The Ising ferromagnet in a field on the CdSO₄ net, from its Lee–Yang zeros

The infinite CdSO₄ net has sites A and B in each cell (r₁,r₂,r₃). The bonds are A–A(0,1,0), A–B, A–B(0,0,−1), B–B(1,0,0) and their translates, where a bare letter means cell 0. Relative to all spins up, each bond of unlike spins has weight u = e^(−2βJ) = 1/2, and each down spin z = e^(−2βh) = 2/3. Bound p = lim (ln Z)/N per site.

Bounds, including that on the zeros' angle, are rounded outwards (lower ones down, upper ones up). Gaps come from the printed numbers.

By Lee and Yang all zeros lie at z = e^(iθ), so p is the mean of g(x) = ½ ln(1/9 + (2/3)x) over x = 2 − 2cos θ in [0, 4], and g's derivatives alternate in sign. The cluster expansion p = Σ bₖzᵏ gives cₖ = ⟨cos kθ⟩ = −k bₖ, and then ⟨x⟩ = 2 − 2c₁, ⟨x²⟩ = 6 − 8c₁ + 2c₂, and so on.

A cell has two sites of coordination 4, four bonds, no triangles and no four-rings. Expanding the density of down spins on Weitz's tree of self-avoiding walks gives:
b₁ = u⁴, so c₁ = −1/16
b₂ = 2u⁶ − (5/2)u⁸, so c₂ = −11/256
b₃ = 6u⁸ − 16u¹⁰ + (31/3)u¹², so c₃ = −127/4096
b₄ = 22u¹⁰ − 91u¹² + 122u¹⁴ − (213/4)u¹⁶, so c₄ ≈ −0.02361
b₅ = 91u¹² − 512u¹⁴ + 1054u¹⁶ − 944u¹⁸ + (1556/5)u²⁰, so c₅ ≈ −0.01873
b₆ = u¹² + 402u¹⁴ − 2892u¹⁶ + (24260/3)u¹⁸ − 11073u²⁰ + 7448u²² − (11837/6)u²⁴, so c₆ ≈ −0.01559
The next cₖ are about −0.0133, −0.0116, −0.0103, −0.00925, −0.00841.

For k = 0, 1, …, the moments mₖ = ⟨xᵏ⟩ begin 1, 17/8, 821/128, 43871/2048, 2458997/32768, then about 270.293. The means of (4 − x)xᵏ begin 15/8, 267/128, 8673/2048, 348747/32768, 3916059/131072. These means, and the rules and series below, use the unrounded cₖ.

A Gauss, Radau or Lobatto rule replaces the spectrum by a few weighted nodes with the same moments up to order K, fixing none, one or both ends of x's range as nodes. The others are the roots of a polynomial that is orthogonal under the weight which vanishes at those ends. The rule integrates a Hermite interpolant of g, whose remainder has one sign, so rules with a node at 0 give lower bounds and the others upper bounds.
K = 1: Lobatto gives (15/32) g(0) + (17/32) g(4) ≈ −0.515 + 0.271, so p ≥ −0.244.
   Gauss gives g(17/8), so p ≤ 0.212.
K = 2: Radau gives (243/821) g(0) + (578/821) g(821/272) ≈ −0.3252 + 0.2651, so p ≥ −0.061.
   Radau gives (50/77) g(89/80) + (27/77) g(4) ≈ −0.0517 + 0.1791, so p ≤ 0.128.
K = 3: Lobatto gives 0.2119 g(0) + 0.5216 g(2.030) + 0.2665 g(4) ≈ −0.2328 + 0.0995 + 0.1361, so p ≥ 0.002.
   Gauss, from the roots of 192x² − 788x + 443, gives 0.4736 g(0.6723) + 0.5264 g(3.432) ≈ −0.1376 + 0.2303, so p ≤ 0.093.
K = 4: Radau, from the roots of 28352x² − 142836x + 145327, gives 0.16275 g(0) + 0.41139 g(1.415) + 0.42586 g(3.623) ≈ −0.179 + 0.011 + 0.197, so p ≥ 0.029.
   Radau, from the roots of 7744x² − 23996x + 9205, gives 0.3687 g(0.4485) + 0.4189 g(2.650) + (292/1375) g(4) ≈ −0.1643 + 0.1320 + 0.1085, so p ≤ 0.077.
K = 5: Lobatto, from the roots of 2693120x² − 10889296x + 8366519, gives 0.130814 g(0) + 0.337702 g(1.03144) + 0.353473 g(3.01194) + 0.17801 g(4) ≈ −0.143714 − 0.037945 + 0.132725 + 0.090932, so p ≥ 0.041.
   Gauss, from the roots of 2392064x³ − 14579136x² + 22636740x − 5832911, gives 0.2995 g(0.3203) + 0.3464 g(2.037) + 0.3541 g(3.737) ≈ −0.168 + 0.067 + 0.169, so p ≤ 0.068.

Gaps are relative to the last row's midpoint, p ≈ 0.0564, and K = 9 is skipped.
K | p ≥ | p ≤ | gap/p
6 | 0.048 | 0.063 | 27%
7 | 0.0518 | 0.0602 | 15%
8 | 0.0537 | 0.0587 | 8.9%
10 | 0.0554 | 0.0573 | 3.4%
11 | 0.0558 | 0.0570 | 2.1%
These rules and 11 exact moments took 2 s. Up to K = 2 the lower rules don't beat the trivial p ≥ 0. The cluster expansion begins 1/24 + 11/1152 + 127/41472 + 1547/1327104 ≈ 0.05544. Over a range of z, until the bounds grow wide, K = 8 gives:
z | p ≥ | p ≤
1/10 | 0.006475 | 0.006476
1/4 | 0.017156 | 0.017158
1/2 | 0.03825 | 0.03865
2/3 | 0.0537 | 0.0587
3/4 | 0.059 | 0.074

The magnetization is M = ⟨(5/9)/(1/9 + (2/3)x)⟩. That function's derivatives have the opposite signs, so the K = 11 rules swap sides and give 0.827 ≤ M ≤ 0.853. The lowest node of the upper rule for p, x = 0.0866, proves that zeros come within 0.296 radians of z = 1.